A two-dimensional electron and a repulsive charge in a magnetic field, with a flux line: moment bounds

In effective atomic units H = ½(p + A)² + 1/r in the continuum plane, with A_φ = 5r + (1/3)/r and no spin. Enclose E, the lowest level that goes as e^(imφ) with m = −2 and vanishes at the origin.

Bounds are rounded outwards (lower ones down, upper ones up). Gaps and percentages come from the printed numbers.

The radial potential is (25/18)/r² + 1/r − 25/3 + 12.5r². Without the charge, the lowest radial function is g = r^(5/3) exp(−2.5r²), at 5. Write E = 5 − b. Then b < 0, and g as a trial gives b ≥ −1.61 > −5.

The true radial function ψ is positive, so μⱼ = ∫rʲgψ dr are moments of a positive measure. Testing the equation against rʲg gives (b + 5j)μⱼ₊₁ = −μⱼ + ½j(j + 10/3)μⱼ₋₁. From μ₀ = 1,
  μ₁ = −1/b
  μ₂ = (−μ₁ + (13/6)μ₀)/(b + 5) = (6 + 13b)/[6b(5 + b)]
  μ₃ = (−μ₂ + (16/3)μ₁)/(b + 10) = (−166 − 45b)/[6b(5 + b)(10 + b)]
  μ₄ = (−μ₃ + (19/2)μ₂)/(b + 15) = (1472 + 2674b + 247b²)/[12b(5 + b)(10 + b)(15 + b)]
  μ₅ = (−μ₄ + (44/3)μ₃)/(b + 20) = (−223536 − 82030b − 4701b²)/[36b(5 + b)(10 + b)(15 + b)(20 + b)]
  μ₆ = (−μ₅ + (125/6)μ₄)/(b + 25) = (4127072 + 7033060b + 961152b² + 30875b³)/[72b(5 + b)(10 + b)(15 + b)(20 + b)(25 + b)]

So every Hankel determinant of the moments is positive. Each is cleared of positive factors here, and solved within the interval left so far.
  μ₀μ₂ − μ₁²: −30 + 13b² > 0, so b ≤ −1.5191.
  μ₁μ₃ − μ₂²: 4620 + 750b − 1576b² − 169b³ > 0, which gains nothing at this precision.
  3×3, from μ₀ to μ₄: −1008000 + 1737000b + 1754700b² − 443400b³ − 500770b⁴ − 81857b⁵ − 3718b⁶ > 0, so b ≤ −1.5772.
  3×3, from μ₁ to μ₅: 19146708000 + 12521268000b − 3768423000b² − 4111685400b³ − 1228258820b⁴ − 166826278b⁵ − 10394537b⁶ − 238290b⁷ > 0, so b ≥ −1.5807.

To illustrate, take b a little off the final result. At b = −1.59, μ₁ to μ₅ are 0.628931, 0.450949, 0.345226, 0.293720 and 0.259076, and the matrix from μ₁ has pivots 0.629, 0.0219 and −0.028. At b = −1.56, μ₁ to μ₄ are 0.641026, 0.443500, 0.352524 and 0.287257, and the matrix from μ₀ has pivots 1.00, 0.0326 and −0.052. So both are excluded.

Exact root isolation continues this, with abs(b) taken at the last upper bound:
last moment | degree in b | b ≥ | b ≤ | gap/abs(b) | seconds
μ₂ | 2 | −1.610 | −1.519 | 0.058 | <0.001
μ₃ | 3 | −1.610 | −1.519 | 0.058 | <0.001
μ₄ | 6 | −1.610 | −1.577 | 0.021 | 0.003
μ₅ | 7 | −1.5807 | −1.5772 | 0.0022 | 0.002
μ₆ | 12 | −1.5807 | −1.5792 | 9.5e-4 | 0.006
μ₇ | 14 | −1.57945 | −1.57928 | 1.1e-4 | 0.007
μ₈ | 20 | −1.579443 | −1.579379 | 4.1e-5 | 0.01
μ₉ | 22 | −1.5793879 | −1.5793792 | 5.5e-6 | 0.02
μ₁₀ | 30 | −1.5793879 | −1.5793845 | 2.2e-6 | 0.04
μ₁₁ | 33 | −1.57938507 | −1.57938454 | 3.4e-7 | 0.04
So 6.57938454 ≤ E ≤ 6.57938507. First-order theory gives b ≈ −√5·Γ(13/6)/Γ(8/3) ≈ −1.6085, which overstates the repulsion by 1.8%.